A massless particle in a wine-bottle well: local-energy bounds for a nonlocal operator

In the continuum in three dimensions (ħ = c = 1), H = |p| + V(r), where |p| = √(−∇²) and V = −3(1 + 2r²)e^(−r²). Bound the lowest level E for ℓ = 0 and ℓ = 1. Gaps are relative to the binding energy.

Bounds are rounded outwards (lower ones down, upper ones up). Gaps come from the printed numbers.

Dividing out r^ℓ turns each sector into the radial problem in D = 3 + 2ℓ dimensions. The kernel of |p| is negative off the diagonal, so Barta's inequality survives: E ≥ inf L, with L = V + (|p|ψ)/ψ, for any positive ψ. Take ψ = z^h Q(z), with z = a²/(a² + r²), h = (D + 1)/2 and a polynomial Q. Since z^h is the Poisson kernel, |p| acts on it by a derivative in a, and further derivatives give |p|z^(h+j) = z^h Tⱼ(z)/a, with T₀ = 2hz − 1 and Tⱼ₊₁ = Tⱼ + [Tⱼ/2 − (1 − z)(hTⱼ + zTⱼ′)]/(h + j). For each number of terms, a is chosen anew and linear programs choose Q, which is rounded to integers, and interval arithmetic proves each infimum. The tables show L at a few radii, the Ritz upper bound from the same functions, and the gap between the two bounds.

For ℓ = 0, D = 3, and the recursion starts with T₀ = −1 + 4z, T₁ = −1/4 − 2z + 6z², T₂ = −1/8 − z/2 − 3z² + 8z³ and T₃ = −5/64 − z/4 − 3z²/4 − 4z³ + 10z⁴.
- a = 1.2 and Q = 1 give L = V + (−5 + 20z)/6 ≥ −2.2, tightest at r ≈ 0.93. This ψ has ⟨|p|⟩ = 5/4 and ⟨V⟩ ≈ −2.8401.
- a = 1 and Q = 7 − 5z give L = V + (−23 + 152z − 120z²)/(4Q) ≥ −2.07, tightest at r ≈ 0.91.
- a = 1.2 and Q = 2 + 15z − 13z² give L = V + (−165 − 620z + 5160z² − 4160z³)/(48Q) ≥ −1.97, tightest at r ≈ 0.93.
- a = 1.5 and Q = 2 − 13z + 38z² − 24z³ give L = V + (−13 + 168z − 1392z² + 3200z³ − 1920z⁴)/(12Q) ≥ −1.86, tightest at r ≈ 1.0.
- a = 1.5 and Q = 7 + 157z − 1163z² + 3325z³ − 3563z⁴ + 1277z⁵ give L ≥ −1.737, tightest at r ≈ 0.98 and 1.8.
terms | L(0.15) | L(0.5) | L(1) | L(2) | L(5) | lower | upper | gap | lower bound's time
1 | −0.62 | −1.50 | −2.18 | −0.45 | −0.65 | −2.2 | −1.590 | 35% | 8 ms
2 | −1.78 | −1.69 | −2.03 | −0.39 | −0.64 | −2.07 | −1.612 | 27% | 0.2 s
3 | −1.78 | −1.63 | −1.96 | −0.68 | −1.38 | −1.97 | −1.707 | 15% | 0.2 s
4 | −1.73 | −1.56 | −1.85 | −1.67 | −0.49 | −1.86 | −1.714 | 8.5% | 0.3 s
6 | −1.614 | −1.731 | −1.735 | −1.704 | −0.808 | −1.737 | −1.7167 | 1.2% | 0.6 s
With up to eight terms Ritz reaches −1.7169, which leaves a gap of 1.2% of the binding energy, itself about 1.72.

For ℓ = 1, D = 5, and the recursion starts with T₀ = −1 + 6z, T₁ = −1/6 − 2z + 8z², T₂ = −1/16 − 3z/8 − 3z² + 10z³ and T₃ = −1/32 − 3z/20 − 3z²/5 − 4z³ + 12z⁴.
- a = 1.2 and Q = 1 give L = V + (−5 + 30z)/6 ≥ −1.2, tightest at r ≈ 1.0. This ψ has ⟨|p|⟩ = 25/12 and ⟨V⟩ ≈ −2.805135.
- a = 1 and Q = 4 − 3z give L = V + (−7 + 60z − 48z²)/(2Q) ≥ −1.12, tightest at r ≈ 1.0.
- a = 0.8 and Q = 10 − 20z + 11z² give L = V + (−1765 + 23010z − 46320z² + 26400z³)/(192Q) ≥ −1, tightest at r ≈ 1.1.
- a = 1.5 and Q = 4 − 25z + 75z² − 48z³ give L = V + (−725 + 12738z − 95088z² + 226080z³ − 138240z⁴)/(360Q) ≥ −0.94, tightest at r ≈ 1.1.
- a = 1.2 and Q = 128 − 1162z + 4971z² − 8624z³ + 6595z⁴ − 1876z⁵ give L ≥ −0.815, tightest at r ≈ 0.62, 1.1 and 1.9.
terms | L(0.2) | L(0.6) | L(1.2) | L(2.5) | L(6) | lower | upper | gap | lower bound's time
1 | 0.919 | −0.433 | −1.091 | 0.025 | −0.641 | −1.2 | −0.7218 | 60% | 5 ms
2 | −0.283 | −0.488 | −1.038 | −0.028 | −0.691 | −1.12 | −0.7544 | 46% | 0.2 s
3 | 1.813 | −0.823 | −0.948 | −0.082 | −0.743 | −1 | −0.7766 | 28% | 0.2 s
4 | −0.647 | −0.580 | −0.909 | −0.875 | −0.260 | −0.94 | −0.8000 | 17% | 0.3 s
6 | −0.697 | −0.814 | −0.811 | −0.535 | −0.177 | −0.815 | −0.8011 | 1.7% | 0.6 s
With up to eight terms Ritz reaches −0.8013, which leaves a gap of 1.7% of the binding energy, itself about 0.802.

The step from ℓ = 0 to ℓ = 1 is between 0.901 and 0.936.